Is Seidl's plan optimal for three particles with a Gaussian repulsion?

On a continuous line, the unit cells from x = 0 to 13 have constant densities ρ = A 0.2, B 0.1, C 0.1, D 0.2, E 0.35, F 0.4, G 0.4, H 0.3, J 0.2, K 0.1, L 0.1, M 0.2, P 0.35. Pairs at distance d repel with w = exp(−d²/16). V is the least mean repulsion of any plan, a joint distribution of the 3 positions with density ρ.

Bounds on V are rounded outwards (lower ones down, upper ones up), and percentages come from the printed numbers. Numbers after “at least” are rounded down, and those after “within” up, as is the constant κ.

With ∫xρ = 20.2 and ∫x²ρ = 172.20, the mean d² of a pair is at most (172.20 − 408.04/3) ≈ 36.2, which would need a fixed centre of mass. As w is falling and convex in d², V ≥ 0.312.

The running totals of ρ are 0.2, 0.3, 0.4, 0.6, 0.95, 1.35, 1.75, 2.05, 2.25, 2.35, 2.45, 2.65, 3. Seidl's plan puts particles where they reach t, t + 1 and t + 2, for t uniform in (0, 1), moving linearly through
t | positions | repulsion, at the unrounded positions
0 | 0, 5.13, 7.83 | 0.848
0.05 | 0.25, 5.25, 8 | 0.856
0.2 | 1, 5.63, 8.75 | 0.829
0.25 | 1.5, 5.75, 9 | 0.870
0.3 | 2, 5.88, 9.5 | 0.861
0.35 | 2.5, 6, 10 | 0.863
0.4 | 3, 6.13, 10.5 | 0.875
0.45 | 3.25, 6.25, 11 | 0.837
0.6 | 4, 6.63, 11.75 | 0.867
0.65 | 4.14, 6.75, 12 | 0.854
0.75 | 4.43, 7, 12.29 | 0.857
0.95 | 5, 7.67, 12.86 | 0.848
1 | 5.13, 7.83, 13 | 0.842
Integrating over t gives V ≤ 0.852804. The plan would be optimal if w were convex in d, but w is concave below d ≈ 2.83. The tangent at d = 4.49 stays under w down to 0, and using it on that stretch makes w convex and gives V ≥ 0.795941. The two differ because neighbours come within 2.58.

A plan on cell centres becomes a continuous one, with the same distances, when all particles slide together across their cells. This one gives V ≤ 0.865:
probability | cells | d | repulsion, rounded
0.05 | AFH | 5, 7, 2 | 0.210 + 0.047 + 0.779 = 1.036
0.15 | AFJ | 5, 8, 3 | 0.210 + 0.018 + 0.570 = 0.798
0.05 | BFJ | 4, 7, 3 | 0.368 + 0.047 + 0.570 = 0.985
0.05 | BFK | 4, 8, 4 | 0.368 + 0.018 + 0.368 = 0.754
0.05 | CGK | 4, 7, 3 | 0.368 + 0.047 + 0.570 = 0.985
0.05 | CGL | 4, 8, 4 | 0.368 + 0.018 + 0.368 = 0.754
0.05 | DGL | 3, 7, 4 | 0.570 + 0.047 + 0.368 = 0.985
0.15 | DGM | 3, 8, 5 | 0.570 + 0.018 + 0.210 = 0.798
0.1 | EGP | 2, 8, 6 | 0.779 + 0.018 + 0.105 = 0.902
0.25 | EHP | 3, 8, 5 | 0.570 + 0.018 + 0.210 = 0.798
0.05 | FFM | 0, 6, 6 | 1.000 + 0.105 + 0.105 = 1.210

For a lower bound, take any plan and round each coordinate up or down at random, independently and without bias, to a mesh of spacing h. That adds a variance of h²/6 on average, so if w″ ≤ κ the repulsion rises by at most κh²/6 for each pair, or κh²/2 in all. Here w″ peaks at d² = 24, and κ = 0.0558 suffices. Whatever the plan, each cell's weight goes equally to its ends, giving node occupations m. So for any potential u on the nodes, the rounded plan costs at least the mesh bound, Σmu + min(repulsion − Σu), minimized over all their configurations. For h = 1, with an optimal u rounded:
x = 0, 1, 2, 3, 4, 5, 6, 7, 8, 9, 10, 11, 12, 13: m = 0.1, 0.15, 0.1, 0.15, 0.275, 0.375, 0.4, 0.35, 0.25, 0.15, 0.1, 0.15, 0.275, 0.175; u = 0, 0.187, 0.373, 0.604, 0.834, 1.061, 1.104, 1.061, 0.956, 0.725, 0.495, 0.308, 0.122, 0
Rounded down, Σmu is 2.0731 and the minimum is −1.2196, with particles at 1, 5 and 8.

Finer meshes, with upper bounds from sliding plans across cells of side h (the best of which stands for V in gap/V), give
h | nodes | mesh bound | κh²/2, rounded up | V ≥ | V ≤ | gap/V | time
1 | 14 | 0.853 | 0.028 | 0.825 | 0.865 | 4.7% | 0.02 s
1/2 | 27 | 0.8517 | 0.0070 | 0.8447 | 0.8565 | 1.4% | 0.02 s
1/4 | 53 | 0.8515 | 0.0018 | 0.8497 | 0.8530 | 0.39% | 0.03 s
1/8 | 105 | 0.85183 | 0.00044 | 0.85139 | 0.85207 | 0.080% | 0.1 s
1/16 | 209 | 0.851839 | 0.000109 | 0.851730 | 0.851900 | 0.020% | 0.7 s
1/32 | 417 | 0.851842 | 0.000028 | 0.851814 | 0.851858 | 0.0052% | 4 s

In the finest mesh plan, particles come as close as 0.78, and the centre of mass has variance 1.8, against 1.8 in Seidl's. A particle's mean distance to its nearest neighbour, by its cell, is (uncertified)
cell | A | B | C | D | E | F | G | H | J | K | L | M | P
Seidl's plan | 4.88 | 4.25 | 3.50 | 2.88 | 2.61 | 3.06 | 2.83 | 2.65 | 3.00 | 3.62 | 4.37 | 5.00 | 5.24
mesh plan | 4.88 | 4.25 | 3.55 | 3.04 | 2.74 | 2.77 | 2.74 | 2.87 | 3.00 | 3.61 | 4.27 | 5.04 | 5.25

The best of these bounds are 0.851814 ≤ V ≤ 0.851858, so Seidl's plan is too high by at least 0.11%. Changing the range in w = exp(−d²/s), and taking the better of the mesh h = 1/16 and the bounds from Seidl's plan:
s | V ≥ | V ≤ | Seidl's plan | which is
1 | 0.0005588 | 0.0005589 | 0.0005589 | optimal, as the tangent at d = 1.13 leaves w unchanged at all its distances
6.25 | 0.29989 | 0.30013 | 0.30013 | within 0.081%, but not proved optimal
42.25 | 1.5841 | 1.5843 | 1.6344 | too high by at least 3.1%
144 | 2.3999 | 2.4001 | 2.4508 | too high by at least 2.1%